Spin conditions in density-matrix bounds: PBr at 3.7 Å, (8e, 6o)

The bond is stretched from 2.18 to 3.7 Å. H is the Coulomb Hamiltonian of 8 electrons in the 6 natural orbitals of a CASSCF/def2-SVP solution, averaged equally over ³A₂ and ¹A₁, with 21 inner orbitals (12 a₁, 1 a₂, 4 b₁, 4 b₂) kept full. This finite model is defined by its integrals in double precision, and its lower bounds say nothing about the continuum.

Orbitals (C2v labels; main atomic weights):
1 (b₁), 2 (b₂): Br 4pπ
3 (a₁): σ; Br 4p 56%, P 3p 44%
4 (b₁), 5 (b₂): P 3pπ
6 (a₁): σ*; P 3p 56%, Br 4p 44%

The determinant Φ with occupations |222110⟩ and unpaired spins up lies at −2912.5708 hartree. E is H's lowest triplet eigenvalue, in millihartree (mEh) from there, and −E will be called the correlation energy. How much does each way of imposing the spin tighten the lower bound, and can the bounds order the triplet and the singlet of this H?

Energy bounds are rounded outwards (lower ones down, upper ones up). The gaps and percentages that follow come from the printed numbers, and are rounded up where marked ≤.

⟨H⟩ is linear in the one- and two-electron density matrices (the moments), so its minimum under conditions that every state obeys is a lower bound, here certified in interval arithmetic. The minimizing moments are called the optimum. With annihilators a, occupations n = a†a and their total N, ⟨B†B⟩ ≥ 0 for any linear combination B of monomials aa (D), a†a† (Q) or a†a (G). For aaa (T1) or a†aa (T2), the three-electron terms cancel in ⟨B†B + BB†⟩ ≥ 0. T2′ is ⟨B†B + CC†⟩ ≥ 0, where C is of type a†aa and B adds single annihilators to it.

Full CI (28 ³A₂ functions) gives a state Ψ with the leading weights |222110⟩ 0.516, |221111⟩ 0.261, |220112⟩ 0.222, |121211⟩ 0.00020, |211121⟩ 0.00020 and occupations 1.999, 1.999, 1.294, 1.000, 1.000, 0.706. With such a weight, Φ may lie well above the Hartree–Fock determinant, which would make relative gaps look smaller. Ψ proves E ≤ −108.556 and is numerically exact, so a lower bound's gap to that is its own slack. The lowest singlet (¹A₁, led by |222200⟩ 0.352, |222020⟩ 0.352) is at most −41.919 and the lowest quintet (⁵A₂, led by |221111⟩ 0.999, |121211⟩ 0.00038) is at most −101.9.

With only ⟨X(N − 8)⟩ = 0, for X = 1 or a†a, every spin is admitted. ⟨X(S_z − 1)⟩ = 0 admits every S ≥ 1. ⟨S²⟩ = 2 on spin-averaged moments admits mixtures, such as 2/3 singlet and 1/3 quintet (2/3×0 + 1/3×6 = 2). Those trial states give 2/3×(−41.919) + 1/3×(−101.9) ≈ −61.9, which is above E, so this mixture does no harm. One can also fix ⟨S²⟩ together with any S_z of the triplet. In the top component, S_z = 1, which is Ψ's and has 5 ↑ and 3 ↓ electrons, ⟨S₋S₊⟩ = 2 − 1×2 = 0, so ⟨XS₊⟩ = 0 as well.

Lower bounds on E, with gaps over the correlation energy:
imposed | moments | DQG | DQG+T1 | DQG+T1+T2′ | seconds | ⟨S²⟩ at DQG
no spin | 120 | −110.79 (2.1%) | −109.226 (0.62%) | −108.559 (0.0028%) | 0.05/0.07/0.3 | 1.89
S², averaged | 120 | −110.77 (2.0%) | −108.589 (0.030%) | −108.559 (0.0028%) | 0.04/0.07/0.2 | 2.00
S_z = 1 alone | 276 | −108.566 (0.0092%) | −108.563 (0.0064%) | −108.557 (≤ 0.00093%) | 0.1/0.2/0.9 | 2.00
S², S_z = 0 | 276 | −110.75 (2.0%) | −108.573 (0.016%) | −108.558 (≤ 0.0019%) | 0.09/0.2/0.8 | 2.00
S², S_z = 1, S₊ | 276 | −108.564 (0.0074%) | −108.562 (0.0055%) | −108.557 (≤ 0.00093%) | 0.1/0.2/0.8 | 2.00

The top component closes 99.6% of the averaged DQG gap.

With averaged moments, the DQG optimum violates T1, for example on orbitals 3 [σ], 4 [P 3pπ] and 6 [σ*]. Take B₁ = a₆↓a₆↑a₄↑ and B₂ = a₆↑a₄↓a₃↑ (braces are anticommutators).
rounded mean of | averaged Ψ | DQG
{B₁†, B₁} = n₄↑n₆↑n₆↓ + (1−n₄↑)(1−n₆↑)(1−n₆↓) = 1 − n₄↑ − n₆↑ − n₆↓ + n₄↑n₆↑ + n₄↑n₆↓ + n₆↑n₆↓ | 0.369 | 0.490
{B₂†, B₂} = n₃↑n₄↓n₆↑ + (1−n₃↑)(1−n₄↓)(1−n₆↑) | 0.130 | 0.009
{B₁†, B₂} = −[n₆↑ + (1−n₆↑)]a†₄↑a†₆↓a₄↓a₃↑ = −a†₄↑a†₆↓a₄↓a₃↑ | −0.202 | −0.158
In the last column the cross term's size exceeds the Cauchy–Schwarz limit √(0.490×0.009) = 0.066. For B = B₁ + 3B₂, ⟨B†B + BB†⟩ = 0.490 + 9×0.009 − 6×0.158 = −0.377, against 0.327 in the averaged Ψ.

With averaged moments, the DQG optimum violates T2, for example on orbitals 3 [σ], 4 [P 3pπ] and 6 [σ*]. Take B₁ = a†₆↓a₄↑a₃↓ and B₂ = a†₆↓a₆↑a₄↓.
rounded mean of | averaged Ψ | DQG
{B₁†, B₁} = n₃↓n₄↑(1−n₆↓) + (1−n₃↓)(1−n₄↑)n₆↓ = n₆↓ + n₃↓n₄↑ − n₃↓n₆↓ − n₄↑n₆↓ | 0.421 | 0.501
{B₂†, B₂} = n₄↓n₆↑(1−n₆↓) + (1−n₄↓)(1−n₆↑)n₆↓ | 0.166 | 0.006
{B₁†, B₂} = [(1−n₆↓) + n₆↓]a†₃↓a†₄↑a₆↑a₄↓ = a†₃↓a†₄↑a₆↑a₄↓ | 0.202 | 0.158
In the last column the cross term's size exceeds the Cauchy–Schwarz limit √(0.501×0.006) = 0.055. For B = B₁ − 3B₂, ⟨B†B + BB†⟩ = 0.501 + 9×0.006 − 6×0.158 = −0.393, against 0.703 in the averaged Ψ.

The singlet is bounded with averaged moments and ⟨S²⟩ = 0. With the top component's bounds and the two trial energies, that encloses its height above the triplet.
conditions | singlet ≥ | at least | at most
DQG | −42.397 | −42.397 − (−108.556) = 66.159 | −41.919 − (−108.564) = 66.645
DQG+T1 | −41.987 | −41.987 − (−108.556) = 66.569 | −41.919 − (−108.562) = 66.643
DQG+T1+T2′ | −41.929 | −41.929 − (−108.556) = 66.627 | −41.919 − (−108.557) = 66.638
DQG proves that the triplet is the lower of the two in these orbitals, and the last rung pins the splitting to a width of 0.011, or 0.017% of the trial energies' difference.